Stark shift of (fluoromethyl)arsine at 8 kV/cm

Treat (fluoromethyl)arsine (SMILES FC[AsH2]), with the dihedral F–C–As–(lone pair) near 50°, as a rigid rotor with principal axes a, b and c, ignoring nuclear spin and any torsion or inversion (whose tunnelling can average away a component of a real dipole). Its calculated dipole (B3LYP/def2-SVPD) is 0.76 D along the a axis, 1.56 D along the b axis and 0.22 D along the c axis. With no angular momentum about the field, a state is a function of the field's direction n = (x, y, z) in the frame (a, b, c). In GHz, with its rounded rotational constants, a coupling of 0.5034 per D·kV/cm and L = −i n×∇ on the unit sphere,

H = 28.8 L_x² + 3.52 L_y² + 3.3 L_z² − 3.06x − 6.28y − 0.89z.

Bound its lowest eigenvalue E, and how well 8 kV/cm orients the dipole. All claims are about this model, not about experiment.

Bounds, including derived ones and any figure marked "at least", are rounded outwards (lower ones down, upper ones up), and the field term's minimum is rounded down. Gaps and percentages come from the printed bounds.

The field term alone gives E ≥ −7.04231. To use the kinetic energy, take Barta's bound E ≥ min Hψ/ψ with ψ = exp(k·n). The linear part of this local energy is (6.82k_x − 3.06)x + (32.1k_y − 6.28)y + (32.32k_z − 0.89)z, and the rest is −28.8(n×k)_x² − 3.52(n×k)_y² − 3.3(n×k)_z². Cancelling the linear part, with k ≈ (0.449, 0.196, 0.0275), proves E ≥ −1.832. The better choice k = (0.33, 0.177, 0.025) has

Hψ/ψ ≈ −0.8094x − 0.5983y − 0.082z − 0.1056x² + 0.3855xy + 0.0581xz − 0.3774y² + 0.2549yz − 1.2856z².

Add 1.305(x² + y² + z² − 1), which is zero, and complete the squares:

1.199(x + 0.1607y + 0.02421z − 0.3374)² + 0.8967(y + 0.1369z − 0.2611)² + 0.001883(z + 0.4535)² − 1.5031.

Done in exact fractions, this gives E ≥ −1.504.

From above, k = (0.41, 0.19, 0.027) has |⟨n⟩| = coth 2|k| − 1/(2|k|) = 0.286492, with |k| = 0.452691, and energy (0.286492/0.452691)(3.41·0.41² + 16.05·0.19² + 16.16·0.027² − 3.06·0.41 − 6.28·0.19 − 0.89·0.027). Hence E ≤ −0.8274.

For a convergent ladder, keep the spherical harmonics up to J, and within the rest replace the field term by its minimum, about −7.04231. That lowers H and leaves only shell J + 1 coupled; higher shells lie above 3.3(J + 2)(J + 3) − 7.04231. At J = 0 the coupled levels solve E = −3.06²/[3(−0.222 − E)] − 6.28²/[3(25.058 − E)] − 0.89²/[3(25.278 − E)], and the bound is the least of all these.

J | lower | Ritz (upper) | gap/|E| | time
0 | −2.2 | 0 | 264% | 4 ms
1 | −0.836 | −0.816 | 2.4% | 7 ms
2 | −0.832066 | −0.832003 | 0.0076% | 7 ms
3 | −0.83205898 | −0.83205887 | 1.3×10⁻⁵% | 6 ms
4 | −0.83205897 | −0.83205896 | 1.2×10⁻⁶% | 7 ms

So the exponentials miss E by 81% from below and 0.56% from above, and the ladder passes them at J = 1 and J = 2. Second-order perturbation theory, −(3.06²/6.82 + 6.28²/32.1 + 0.89²/32.32)/3 = −0.8754, is too low by at least 0.043. Harmonic libration about the field, with quanta 6.822 and 18.40, gives half their sum less 7.04231, or 5.5687, too high by at least 6.4. Taken alone, the dipole along a gives [−0.43730, −0.43729], the dipole along b gives [−0.40683, −0.40682] and the dipole along c gives [−0.0081683, −0.0081682]; their sum is too low by at least 0.020.

E is concave in the field, and its slope against the relative field is −√(3.06² + 6.28² + 0.89²)⟨cos⟩, for the angle between dipole and field. At 7.92 and 8.08 kV/cm it is at least −0.81625 and −0.84801, against at most −0.83205 midway. So (−0.81625 + 0.83205)/0.01 ≤ √(3.06² + 6.28² + 0.89²)⟨cos⟩ ≤ (−0.83205 + 0.84801)/0.01, and for (fluoromethyl)arsine ⟨cos⟩ lies in [0.2243, 0.2267]. The last Ritz state has ⟨n⟩ = (0.262, 0.123, 0.017), uncertified, for a dipole along (0.435, 0.892, 0.126). The next eigenvalue of this H, 6.82 above E without a field, lies in [6.841577, 6.841578] by the last row's matrices, which is 7.67363 to 7.67364 above it.

Gaps and ratios use the printed bounds unless stated. Intermediate decimals and uncertified values are each rounded from full precision, but the libration estimate uses the printed ones. The comparisons with E use the table's best bounds, which are tighter than the worked exponentials'.